Bottom of the lowest band, from local energies, in a rectangular lattice with plane group p2mg

A particle in the infinite continuum has H = −∇² + V, where

V = −4 C₁ − 2.5 C₂
C₁ = sin x sin y
C₂ = cos 2x cos y

The coordinates are the phases bᵢ·r of the cell's reciprocal basis, so ∇² = ∂x² + 0.75∂y², with energies in units of ħ²b₁²/2m. Reciprocal vectors G = (h, j) have integer entries, and |G|² = h² + 0.75j². Bound the least energy E₀, which is measured from V's mean.

Bounds are rounded outwards (lower ones down, upper ones up). Percentages come from the printed numbers.

Term by term V ≥ −(4×1 + 2.5×1) = −6.5, and subdividing the cell proves V ≥ v = −4.72. To improve on E₀ ≥ −4.72, write H = (∇ + ∇S)†·(∇ + ∇S) + ε, with S real and periodic. Here ε = V + ∇²S − |∇S|² is the local energy of exp(−S). The first term is nonnegative and annihilates exp(−S), so min ε ≤ E₀ ≤ max ε (Barta).

Build S from C₁ and C₂. Each symmetrized wave C below has −∇²C = tC, so its coefficient in ∇Cᵢ·∇Cⱼ is that in CᵢCⱼ times (tᵢ + tⱼ − t)/2.

wave | t | size at most
C₁ | 1.75 | 1
C₂ | 4.75 | 1
C₃ = cos 2y | 3 | 1
C₄ = cos 2x | 4 | 1
C₅ = sin x sin 2y | 4 | 1
C₆ = cos 2x cos 2y | 7 | 1
C₇ = sin 3x sin 2y | 12 | 1
C₈ = cos 4x | 16 | 1
C₉ = cos 4x cos 2y | 19 | 1

C₁² = 1/4 − (1/4) C₃ − (1/4) C₄ + (1/4) C₆, so |∇C₁|² = 7/16 − (1/16) C₃ + (1/16) C₄ − (7/16) C₆
C₁C₂ = −(1/4) C₅ + (1/4) C₇, so ∇C₁·∇C₂ = −(5/16) C₅ − (11/16) C₇
C₂² = 1/4 + (1/4) C₃ + (1/4) C₈ + (1/4) C₉, so |∇C₂|² = 19/16 + (13/16) C₃ − (13/16) C₈ − (19/16) C₉

For S = s₁C₁ + s₂C₂, ε has mean −0.4375 s₁² − 1.1875 s₂², and its terms include C₁ times −4 − 1.75 s₁ and C₂ times −2.5 − 4.75 s₂.

The coefficients −16/7 and −10/19 would make ∇²S cancel V. Tuned for a term-by-term estimate, S = −0.45 C₁ − 0.48 C₂ gives
ε = −0.36219375 − 3.2125 C₁ − 0.22 C₂ − 0.17454375 C₃ − 0.01265625 C₄ + 0.135 C₅ + 0.08859375 C₆ + 0.297 C₇ + 0.1872 C₈ + 0.2736 C₉.
The waves add up to at most 4.602 in size, so E₀ ≥ −4.97, which is no better than v.

Tuned for the true minimum, S = −1.2 C₁ − 0.31 C₂ gives
ε = −0.74411875 − 1.9 C₁ − 1.0275 C₂ + 0.01191875 C₃ − 0.09 C₄ + 0.2325 C₅ + 0.63 C₆ + 0.5115 C₇ + 0.07808125 C₈ + 0.11411875 C₉.
Subdivision proves −2.47 ≤ ε ≤ 2.2 everywhere.

Since min ε is concave in S, it can be maximized numerically, and then proved by subdivision. The listed waves join S in order of their terms' sizes in the last ε above. The shortfall is measured from the upper end of −1.84917 ≤ E₀ ≤ −1.84916, which Ritz's method and a Schur complement give in 461 fully symmetric functions (the ground state is positive, so it has that symmetry).

waves in S | rounded coefficients of C₁, C₂ | E₀ ≥ | relative shortfall | time
C₁ and C₂ | −1.2, −0.31 | −2.468 | 33% | 24 ms
+ C₆, C₇ | −1.3, −0.49 | −2.244 | 21% | 36 ms
+ C₄, C₅, C₉ | −1.4, −0.47 | −2.083 | 13% | 63 ms
+ C₃, C₈ | −1.5, −0.46 | −2.051 | 11% | 0.1 s
+ 9 more from the previous row's ε | −1.7, −0.40 | −1.888 | 2.1% | 0.2 s
+ 18 more from the previous row's ε | −1.8, −0.44 | −1.8582 | 0.49% | 1.5 s

Add one wave to C₁ and C₂ and optimize again, for six of the seven others. C₄ with a rounded coefficient of −0.094 gives E₀ ≥ −2.397 (removing 11% of the shortfall), C₅ with 0.075 gives −2.281 (30%), C₆ with 0.10 gives −2.400 (11%), C₇ with 0.051 gives −2.246 (36%) and C₈ with 0.013 gives −2.328 (23%). C₉ removes little or nothing.

Second-order perturbation theory gives −4²×(1/4)/1.75 − 2.5²×(1/4)/4.75 ≈ −2.615, which is provably too low, by about 41% of |E₀|.